Closed-walk bounds for the Γ-matrix Kitaev model on the staggered dimer cubic lattice, K = (2, 3, 1)

Eight-level systems, each with seven anticommuting Hermitian matrices Γ that square to 1, sit on the infinite staggered dimer cubic lattice. Its 3D cell has two sites (A1, A2), and A2(−1,1,1) is A2 shifted by (−1,1,1) cells. Each cell's six bonds form three symmetry classes:
class 1, K₁ = 2: A1–A2 (making dimers)
class 2, K₂ = 3: A1–A2(−1,1,1) (making dimers)
class 3, K₃ = 1: A1–A2(−1,0,0), A1–A2(0,0,1), A1–A2(−1,1,0), A1–A2(0,1,1) (making sheets)
A site uses a different Γ for each of its bonds in H = Σ K ΓᵢΓⱼ. Bound the ground-state energy per site, e, without assuming a flux sector.

Bounds are rounded outwards (lower ones down, upper ones up), and any percentage after “over” down. Gaps come from the printed bounds.

Kitaev's mapping turns H into free Majorana fermions with conserved bond signs uᵢⱼ = −uⱼᵢ = ±1. For the best signs, e = −⟨|ε|⟩/2, averaged over the eigenvalues ε of Mᵢⱼ = iKuᵢⱼ. Row sums show |ε| ≤ 9. The moments μₙ = ⟨εⁿ⟩ count closed walks, and odd loops cancel against their reverses. Let w₁, w₂ be the mean product of iu around these loops, from −1 (π flux) to 1:
w₁: A1–A2–A1(1,0,0)–A2(0,1,1), four squares a cell
w₂: A1–A2(0,0,1)–A1(1,0,1)–A2(0,1,1), two squares a cell
With ΣK² = 17 at A1,
  μ₂ = 17
  μ₄ = 477 + 96w₁ + 8w₂
  μ₆ = 15857 + 7632w₁ + 768w₂ + 2244v
where −1 ≤ v ≤ 1 averages the 44 further loops a cell that 6 steps can trace.

Cauchy–Schwarz gives e ≥ −√μ₂/2 ≥ −2.0616. An even polynomial that touches t = |ε| from above at 3 and 6 uses more:
  32076 + 6075t² − 108t⁴ + t⁶ − 26244t = (t − 3)²(t − 6)²(99 + 18t + t²) ≥ 0.
Averaging gives 26244⟨|ε|⟩ ≤ 99692 − 2736w₁ − 96w₂ + 2244v, which is at most 104768, at w₁ = −1, w₂ = −1 and v = 1. So e ≥ −13096/6561 > −1.9961.

For a trial sector, take u = 1 along each bond as listed, but −1 on A1–A2(−1,1,1), A1–A2(0,0,1), A1(0,0,1)–A2(−1,1,2) and A1(0,0,1)–A2(−1,1,1), repeated by (1,0,1), (1,−1,−1) and (0,1,0). Then w₁ = −1 and w₂ = −1, and this sector has μ₄ = 373 and μ₆ = 9077. Hölder's inequality gives e ≤ −√(μ₂³/μ₄)/2 ≤ −1.8146, and polynomials under |ε| of degree 8 and 32 give −1.9179 and −1.9552. An uncertified band sum is −1.9564.

Any even polynomial above |ε| on [0, 9] bounds e from below once every loop is given its worst flux. A linear program picks one of each degree, and Sturm's theorem checks it. The last two columns describe the uncertified optimum, and like the gap they use the loop relations.
degree | loop types | e ≥ | with loop relations | relative gap to −1.9552 | touches at t | w₁, w₂
2 | 0 | −2.0616 | −2.0616 | 5.4% | 4.1 | –
4 | 2 | −2.0311 | −2.0311 | 3.9% | 4.0, 9.0 | −1, −1
6 | 11 | −1.9926 | −1.9746 | 0.99% | 2.8, 5.2 | −0.95, −0.95
8 | 53 | −1.9926 | −1.9715 | 0.83% | 2.6, 5.0, 9.0 | −1, −1
The 1288 loop relations at degree 8 are among the linear inequalities that follow when two loops' signs fix that of a third.

The best lower bound is the table's entry for degree 8 with loop relations, from a separate polynomial that isn't printed. So −1.9715 ≤ e ≤ −1.9552. At degree 8 with the loop relations, w₁ ≥ −0.67 would force e ≥ −1.9547, so over 83% of those squares have π flux. The 0.0163 between the bounds is too wide for this energy argument to fix the sign of w₂.